Temple's inequality for a quadratic-plus-sextic potential on the line

(a) A particle on the line has H = −d²/dx² + V with V = x⁶/4 − x²/2 (ħ²/2m = 1). E₀ is its lowest energy. Enclose E₀ from the mean and variance of H in simple states, with a proved bound on the next level.
(b) As in (a), with V = x⁶ − x²/2.
(c) As in (a), with V = 2x⁶ − x²/2.

Bounds are rounded outwards (lower ones down, upper ones up), and energy variances are rounded up. Gaps and percentages come from the rounded numbers as printed.

(a) The ground state has no node, so work among even states. By symmetry all formulas are written for x > 0.

Let E₁ be the next level in this sector. The harmonic potential V₀ = 9x²/4 has levels eₙ = (3/2)(4n + 1). Since
  V − V₀ + 18/5 = x⁶/4 − 11x²/4 + 18/5 = (1/4)x²(x² − 2)² + (x² − 15/8)² + 27/320 ≥ 0
min–max gives E₁ ≥ 15/2 − 18/5 = 39/10.

If E₁ ≥ ρ, then (H − E₀)(H − ρ) ≥ 0, so a state of mean energy η < ρ and variance σ² gives Temple's bounds η − σ²/(ρ − η) ≤ E₀ ≤ η. Take ρ = 39/10.

For ψ = φ = e^(−3x²/4), (H − 3/2)ψ = (x⁶/4 − 11x²/4)φ. Averaging over the normalized φ², ⟨xⁿ⁺²⟩/⟨xⁿ⟩ = (n + 1)/3, so ⟨x²⟩ = 1/3, ⟨x⁴⟩ = 1/3, ⟨x⁶⟩ = 5/9, ⟨x⁸⟩ = 35/27 and ⟨x¹²⟩ = 385/27. Then
  (ψ, (H − 3/2)ψ) = ⟨x⁶/4 − 11x²/4⟩ = 5/36 − 11/12 = −7/9
  ‖(H − 3/2)ψ‖² = ⟨x¹²/16 − 11x⁸/8 + 121x⁴/16⟩ = 385/432 − 385/216 + 121/48 = 44/27
so η = 3/2 − 7/9 = 13/18 and σ² = 44/27 − (7/9)² = 83/81. Thus E₀ ≥ 13/18 − (83/81)/(39/10 − 13/18) = 343/858 > 0.399.

So 0.399 ≤ E₀ ≤ 0.723, a gap of 38% of the zero-point energy (0.850). Numerically (uncertified) E₀ ≈ 0.5775. On the same scale the lower bound misses it by 21%, and the upper by 17%. By Eckart's inequality this state has a squared overlap of at least (ρ − η)/(ρ − E₀) ≥ (143/45)/(39/10 − 0.399) ≥ 0.907 with the true one.

(b) The harmonic potential V₀ = 4x² has levels eₙ = 2(4n + 1). Since
  V − V₀ + 19/5 = x⁶ − 9x²/2 + 19/5 = x²(x² − 1)² + 2(x² − 11/8)² + 3/160 ≥ 0
min–max gives E₁ ≥ 10 − 19/5 = 31/5.

Take ρ = 31/5.

For ψ = φ = e^(−x²), (H − 2)ψ = (x⁶ − 9x²/2)φ. Averaging over the normalized φ², ⟨xⁿ⁺²⟩/⟨xⁿ⟩ = (n + 1)/4, so ⟨x²⟩ = 1/4, ⟨x⁴⟩ = 3/16, ⟨x⁶⟩ = 15/64, ⟨x⁸⟩ = 105/256 and ⟨x¹²⟩ = 10395/4096. Then
  (ψ, (H − 2)ψ) = ⟨x⁶ − 9x²/2⟩ = 15/64 − 9/8 = −57/64
  ‖(H − 2)ψ‖² = ⟨x¹² − 9x⁸ + 81x⁴/4⟩ = 10395/4096 − 945/256 + 243/64 = 10827/4096
so η = 2 − 57/64 = 71/64 and σ² = 10827/4096 − (57/64)² = 3789/2048. Thus E₀ ≥ 71/64 − (3789/2048)/(31/5 − 71/64) = 8641/11584 > 0.745.

For ψ = (1 + x²)φ with φ = e^(−3x²/2), (H − 1)ψ = (x⁸ + x⁶ − 19x⁴/2 + 9x²/2)φ. Averaging over the normalized φ², ⟨xⁿ⁺²⟩/⟨xⁿ⟩ = (n + 1)/6, so ⟨x²⟩ = 1/6, ⟨x⁴⟩ = 1/12, ⟨x⁶⟩ = 5/72, ⟨x⁸⟩ = 35/432, ⟨x¹⁰⟩ = 35/288, ⟨x¹²⟩ = 385/1728, ⟨x¹⁴⟩ = 5005/10368 and ⟨x¹⁶⟩ = 25025/20736. Then
  ‖ψ‖² = ⟨x⁴ + 2x² + 1⟩ = 1/12 + 1/3 + 1 = 17/12
  (ψ, (H − 1)ψ) = ⟨x¹⁰ + 2x⁸ − 17x⁶/2 − 5x⁴ + 9x²/2⟩ = 35/288 + 35/216 − 85/144 − 5/12 + 3/4 = 23/864
  ‖(H − 1)ψ‖² = ⟨x¹⁶ + 2x¹⁴ − 18x¹² − 10x¹⁰ + 397x⁸/4 − 171x⁶/2 + 81x⁴/4⟩ = 25025/20736 + 5005/5184 − 385/96 − 175/144 + 13895/1728 − 95/16 + 27/16 = 5099/6912
so η = 1 + (23/864)/(17/12) = 1247/1224 and σ² = (5099/6912)/(17/12) − (23/1224)² < 0.521. Thus E₀ ≥ 1247/1224 − 0.521/(31/5 − 1247/1224) > 0.918.

So 0.918 ≤ E₀ ≤ 1.019, a gap of 9.0% of the zero-point energy (1.12). Numerically (uncertified) E₀ ≈ 0.9860. On the same scale the lower bounds 0.745 and 0.918 miss it by 22% and 6.1%, and the upper bounds 1.110 and 1.019 by 11% and 2.9%. By Eckart's inequality the last state has a squared overlap of at least (ρ − η)/(ρ − E₀) ≥ (31709/6120)/(31/5 − 0.918) ≥ 0.98 with the true one.

(c) The harmonic potential V₀ = 4x² has levels eₙ = 2(4n + 1). Since
  V − V₀ + 8/3 = 2x⁶ − 9x²/2 + 8/3 = 2x²(x² − 1)² + 4(x² − 13/16)² + 5/192 ≥ 0
min–max gives E₁ ≥ 10 − 8/3 = 22/3.

Take ρ = 22/3.

For ψ = φ = e^(−5x²/4), (H − 5/2)ψ = (2x⁶ − 27x²/4)φ. Averaging over the normalized φ², ⟨xⁿ⁺²⟩/⟨xⁿ⟩ = (n + 1)/5, so ⟨x²⟩ = 1/5, ⟨x⁴⟩ = 3/25, ⟨x⁶⟩ = 3/25, ⟨x⁸⟩ = 21/125 and ⟨x¹²⟩ = 2079/3125. Then
  (ψ, (H − 5/2)ψ) = ⟨2x⁶ − 27x²/4⟩ = 6/25 − 27/20 = −111/100
  ‖(H − 5/2)ψ‖² = ⟨4x¹² − 27x⁸ + 729x⁴/16⟩ = 8316/3125 − 567/125 + 2187/400 = 179631/50000
so η = 5/2 − 111/100 = 139/100 and σ² = 179631/50000 − (111/100)² < 2.37. Thus E₀ ≥ 139/100 − 2.37/(22/3 − 139/100) > 0.99.

So 0.99 ≤ E₀ ≤ 1.39, a gap of 30% of the zero-point energy (1.33). Numerically (uncertified) E₀ ≈ 1.229. On the same scale the lower bound misses it by 18%, and the upper by 12%. By Eckart's inequality this state has a squared overlap of at least (ρ − η)/(ρ − E₀) ≥ (1783/300)/(22/3 − 0.99) ≥ 0.936 with the true one.